Certified bond orders and spin densities of the cation of divinyl ketone in the Hubbard model

The neutral parent is C₅H₆O, with the SMILES C=CC(=O)C=C. Its six heavy atoms, numbered in that order, have one π orbital each, and the five bonds are 1–2–3–4, 5–6 and 3–5. The Hamiltonian is H = −t Σ hᵢⱼ + Σ εᵢnᵢ + U Σ nᵢ↑nᵢ↓, where hᵢⱼ = Σσ (c†ᵢσ cⱼσ + h.c.) hops along a bond. Here t = 1 and U = 3, so energies are in units of t. The site energy εᵢ is −1 on oxygen 4, and 0 elsewhere.

Consider the lowest state of this finite lattice model with five π electrons and total spin S = Sᶻ = 1/2, or the equal mixture if there are several. We bound its expectation values of 12 local operators X, such as h₁₂, Sᶻ₄, n₁↑n₁↓ and S₁·S₂. A bond's order is ⟨hᵢⱼ⟩/2.

Bounds are rounded outwards (lower ones down, upper ones up, after a tiny safety margin that can shift even round values). Ratios and percentages come from the printed numbers.

The Hückel levels are −2.115, −1 (twice), 0.254, 1 and 1.861, so five free electrons leave an open shell, with three in the two orbitals at −1. A Lanczos vector of spin 1/2 over 300 determinants shows that the lowest doublet has ⟨H⟩ ≤ −5.1729, against −4.5756 for the best determinant found, a correlation energy of 0.5973. So that doublet's ⟨X⟩ lies between the least and greatest values over all moments that obey its ceiling on ⟨H⟩, make ⟨A†B⟩ a positive semidefinite matrix, and have ⟨A†Z⟩ = 0 for Z = Σnᵢ − 5 and the total Sᶻ − 1/2 and S⁺. They are also invariant under the symmetry (1↔6, 2↔5). A and B run over 1, cᵢσ, nᵢ, nᵢ↑nᵢ↓, cᵢ↑cᵢ↓ and the spins Sᵢ and the families below, together with adjoints, spin-rotated images and i ↔ j.

level | added | moments | ⟨H⟩ ≥ | room under the ceiling | room/correlation energy | seconds for all X
1 | nᵢ↓cᵢ↑ on the 6 atoms | 173 | −5.6484 | 0.4755 | 80% | 3.3
2 | Sᶻᵢcⱼ↑ + S⁻ᵢcⱼ↓ on the 5 bonds; Sᶻᵢcₖ↑ + S⁻ᵢcₖ↓ on the 5 pairs i, k two bonds apart | 500 | −5.2589 | 0.0860 | 14% | 19
3 | c†ⱼ↓cᵢ↑cᵢ↓ on the 5 bonds; c†c and cc on all 15 pairs (the D, Q and G conditions); nᵢcⱼ↑ on the 5 bonds | 1219 | −5.1891 | 0.0162 | 2.7% | 150
4 | stationarity conditions, ⟨[H, A†B]⟩ = 0, true of any eigenstate, for A and B of the form cᵢ↑ or nᵢ↓cᵢ↑ | 1219 | −5.1870 | 0.0141 | 2.4% | 140

Each end of each interval on ⟨X⟩ has its own verified certificate.

X | level 1 | level 2 | level 3 | level 4 | symmetry-averaged trial state
h₁₂ | [0.77, 1.69] | [1.09, 1.52] | [1.250, 1.435] | [1.312, 1.384] | 1.364
h₂₃ | [0.33, 1.27] | [0.73, 1.13] | [0.845, 1.019] | [0.900, 0.965] | 0.929
h₃₄ | [0.13, 1.78] | [0.55, 1.36] | [0.757, 1.122] | [0.859, 1.004] | 0.934
h₁₂ − h₂₃ | [−0.36, 1.17] | [0.04, 0.69] | [0.268, 0.550] | [0.359, 0.475] | 0.435
Sᶻ₁ | [−0.21, 0.34] | [−0.07, 0.23] | [0.018, 0.122] | [0.043, 0.088] | 0.065
Sᶻ₂ | [−0.22, 0.31] | [−0.11, 0.17] | [−0.020, 0.071] | [0.010, 0.043] | 0.023
Sᶻ₃ | [−0.23, 0.35] | [−0.099, 0.084] | [−0.0690, −0.0056] | [−0.0515, −0.0224] | −0.0433
Sᶻ₄ | [−0.25, 0.50] | [0.03, 0.46] | [0.279, 0.413] | [0.307, 0.388] | 0.367
n₁↑n₁↓ | [−0.001, 0.157] | [0.014, 0.098] | [0.0339, 0.0717] | [0.0483, 0.0554] | 0.0528
n₂↑n₂↓ | [−0.01, 0.22] | [0.038, 0.147] | [0.0712, 0.1195] | [0.0901, 0.0996] | 0.0972
S₁·S₂ | [−0.61, 0.62] | [−0.44, −0.22] | [−0.390, −0.304] | [−0.369, −0.327] | −0.356
S₂·S₃ | [−0.63, 0.54] | [−0.213, −0.034] | [−0.160, −0.085] | [−0.141, −0.096] | −0.120

Level 2 proves that bond 1–2 has a higher order than 2–3. Level 3 proves that the spin density on atom 3 is negative. Subtracting level 4's intervals of h₁₂ and h₂₃ would give [0.347, 0.484], 1.18 times as wide as bounding the difference itself. Stationarity narrows the intervals by 40% for Sᶻ₄ up to 81% for n₁↑n₁↓.

A worse trial state raises the ceiling. At level 3 the interval for h₂₃ then grows like this:

ceiling raised by | room | interval | width/√room
0 | 0.0162 | [0.845, 1.019] | 1.4
0.02 | 0.0362 | [0.799, 1.059] | 1.4
0.05 | 0.0662 | [0.748, 1.099] | 1.4
0.2 | 0.2162 | [0.581, 1.212] | 1.4

From the first row to the third, the width goes as the room to the power 0.50, near the ½ expected if the least energy at fixed ⟨X⟩ is quadratic in ⟨X⟩.